Free energy of the Ising antiferromagnet in a field on a three-dimensional net with coordination 5, 6 and 8

The infinite net has sites A, B, C and D in each cell (x,y,z). The bonds are A–B, A–B(1,0,0), A–B(0,−1,0), A–B(1,−1,0), A–C, A–C(0,−1,0), A–D(0,0,−1), A–D(0,1,−1), B–C(−1,0,−1), B–D, C–D, C–D(0,1,0) and their translates, where a bare letter means cell 0. Each site has a spin + or −, and δᵢⱼ is 1 for equal spins and 0 otherwise, while uᵢ is 1 for + and 0 for −. The Boltzmann weight has a factor (5/6)^δᵢⱼ for each bond and 2^uᵢ for each site. Up to a shift of the energy's zero, that is H = −ΣJσᵢσⱼ − hΣσᵢ with βJ = −0.091 and βh = 0.347. Z sums these weights on a box of N sites with free boundaries. Bound p = lim (ln Z)/N, which is −βf per site.

Bounds are rounded outwards (lower ones down, upper ones up), and the gaps between them come from the printed numbers.

Give the states +, − independent probabilities (7/12, 5/12) on A; (5/8, 3/8) on B, C and D. By Gibbs–Bogoliubov, p is at least any state's entropy plus its mean log weight, here 0.66597 + (151/96) ln(5/6) + (59/96) ln 2, so p ≥ 0.8051.

Order the sites by z, then y, then x, then letter, and write the weight as a product of one factor W per site, which depends on that site and on a few earlier ones, its shield. Summing over the last site turns its W into a number R(shield), and so on backwards, so each site multiplies Z by between min R and max R. Moving a positive factor from some sites in one W to their translates in another leaves p unchanged, and can make R more even. Each site is numbered 0, and its shield 1, 2, … is the first k of its list, but always includes those before the semicolon, with which it interacts.
A: B(1,−1,0), C(0,−1,0), B(0,−1,0), D(0,1,−1), D(0,0,−1); C(0,0,−1), A(−1,0,0), C(−1,0,−1), D(0,2,−1), D(1,1,−1)
B: A, A(−1,0,0), C(−1,0,−1); D(0,2,−1), D(−1,2,−1), C(−1,0,0), D(0,1,−1), C(0,−1,0), B(−1,0,0), D(−1,1,−1)
C: A; B, D(0,2,−1), C(0,−1,0), D(0,1,−1), C(−1,1,−1), D(0,−1,0), C(0,1,−1), C(0,0,−1), C(−1,0,0)
D: C, B, C(0,−1,0); D(0,−1,0), C(−1,−1,0), C(−1,0,0), C(−1,−2,0), C(0,−2,0), D(−1,0,0), D(1,−1,0)

With nothing moved, only the sites that interact with site 0 matter.
A: W = (5/6)^(δ₀₁ + δ₀₂ + δ₀₃ + δ₀₄ + δ₀₅) · 2^u₀. The 32 sums run from R(++++−) = 0.965 + 0.833 = 1.798 to R(−−−−−) = 2.000 + 0.402 = 2.402.
B: W = (5/6)^(δ₀₁ + δ₀₂ + δ₀₃) · 2^u₀, so R(+++) = 125/108 + 1 = 233/108, R(++−) = R(+−+) = R(−++) = 25/18 + 5/6 = 20/9, R(+−−) = R(−+−) = R(−−+) = 5/3 + 25/36 = 85/36, R(−−−) = 2 + 125/216 = 557/216.
C: W = (5/6)^δ₀₁ · 2^u₀, so R(+) = 5/3 + 1 = 8/3, R(−) = 2 + 5/6 = 17/6.
D: W = (5/6)^(δ₀₁ + δ₀₂ + δ₀₃) · 2^u₀, so R(+++) = 125/108 + 1 = 233/108, R(++−) = R(+−+) = R(−++) = 25/18 + 5/6 = 20/9, R(+−−) = R(−+−) = R(−−+) = 5/3 + 25/36 = 85/36, R(−−−) = 2 + 125/216 = 557/216.
Hence, rounding outwards, 1.797 × 233/108 × 8/3 × 233/108 ≤ e^(4p) ≤ 2.402 × 557/216 × 17/6 × 557/216, and 0.776 ≤ p ≤ 0.954.

At k = 1, move factors from 1 of A to 0 of B; 2 of A to 0 of C; 4 of A to 0 of D; 5 of A to 0 of D; 1 of B to 0 of A; 3 of B to 0 of C; 1 of D to 0 of C and 3 of D to 0 of C.
A: W = (5/6)^(δ₀₁ + δ₀₂ + δ₀₃ + δ₀₄ + δ₀₅) · 2^u₀ · (15/14)^(u₁ + u₂ + u₄ + u₅) · (17/18)^u₀. The 32 sums run from R(+−+−−) = 1.405 + 0.620 = 2.025 to R(+++++) = 1.000 + 1.318 = 2.318.
B: W = (5/6)^(δ₀₁ + δ₀₂ + δ₀₃) · 2^u₀ · (14/15)^u₀ · (18/17)^u₁ · (12/11)^u₃, so R(+++) = 2.403, R(++−) = 2.255, R(+−+) = 1.497 + 0.963 = 2.460, R(+−−) = 2.382, R(−++) = 2.323, R(−+−) = 1.556 + 0.694 = 2.250, R(−−+) = 2.455, R(−−−) = 2.445.
C: W = (5/6)^δ₀₁ · 2^u₀ · (14/15)^u₀ · (11/12)^u₀ · (15/16)^(2u₀), so R(+) = 1.253 + 1 = 2.253, R(−) = 1.504 + 0.833 = 2.337.
D: W = (5/6)^(δ₀₁ + δ₀₂ + δ₀₃) · 2^u₀ · (14/15)^(2u₀) · (16/15)^(u₁ + u₃), so R(+++) = 1.147 + 1.138 = 2.285, R(++−) = R(−++) = 1.2905 + 0.8889 ≈ 2.179, R(+−+) = 1.377 + 0.948 = 2.325, R(+−−) = R(−−+) = 1.5486 + 0.7407 ≈ 2.289, R(−+−) = 1.452 + 0.694 = 2.146, R(−−−) = 1.742 + 0.579 = 2.321.
Hence, rounding outwards, 2.025 × 2.250 × 2.253 × 2.146 ≤ e^(4p) ≤ 2.319 × 2.460 × 2.338 × 2.325, and 0.773 ≤ p ≤ 0.859.

Next, arbitrary moved factors are optimized for each side separately, the lower one by a local search. The upper bound is then the Markov entropy decomposition, which replaces the entropy per site by that of a site given its shield. Gaps are relative to Δ = p − 0.7662, the gain over uniformly random states, which is 0.0506 at the midpoint of the best bounds.
k | shield states | p ≥ | p ≤ | gap/Δ | time
1 | 50 | 0.807 | 0.845 | 75% | 0.1 s
2 | 52 | 0.807 | 0.835 | 55% | 0.1 s
3 | 56 | 0.807 | 0.835 | 55% | 0.1 s
4 | 80 | 0.809 | 0.830 | 42% | 0.1 s
6 | 256 | 0.810 | 0.826 | 32% | 0.3 s
8 | 1,024 | 0.8133 | 0.8204 | 14% | 0.7 s
10 | 4,096 | 0.8154 | 0.8181 | 5.3% | 4 s

The Bethe approximation, 0.8165, is not excluded by the bounds. At k = 6, the upper bound is 0.954 with nothing moved, 0.845 with one-site factors and 0.826 with pairs, as with all factors.

The local distribution that attains the k = 10 upper bound has, uncertified, ⟨δᵢⱼ⟩ = 0.471 and ⟨uᵢ⟩ = 0.607, against 0.524 and 0.615 in the product state. With the weight 2^(uᵢ) changed to w^(uᵢ), w = 5/3 gives p ≤ 0.7099 and w = 12/5 gives p ≤ 0.9314. As p is convex in ln w, with slope ⟨uᵢ⟩, chords to p ≥ 0.8154 prove 0.578 ≤ ⟨uᵢ⟩ ≤ 0.637, averaged over sites.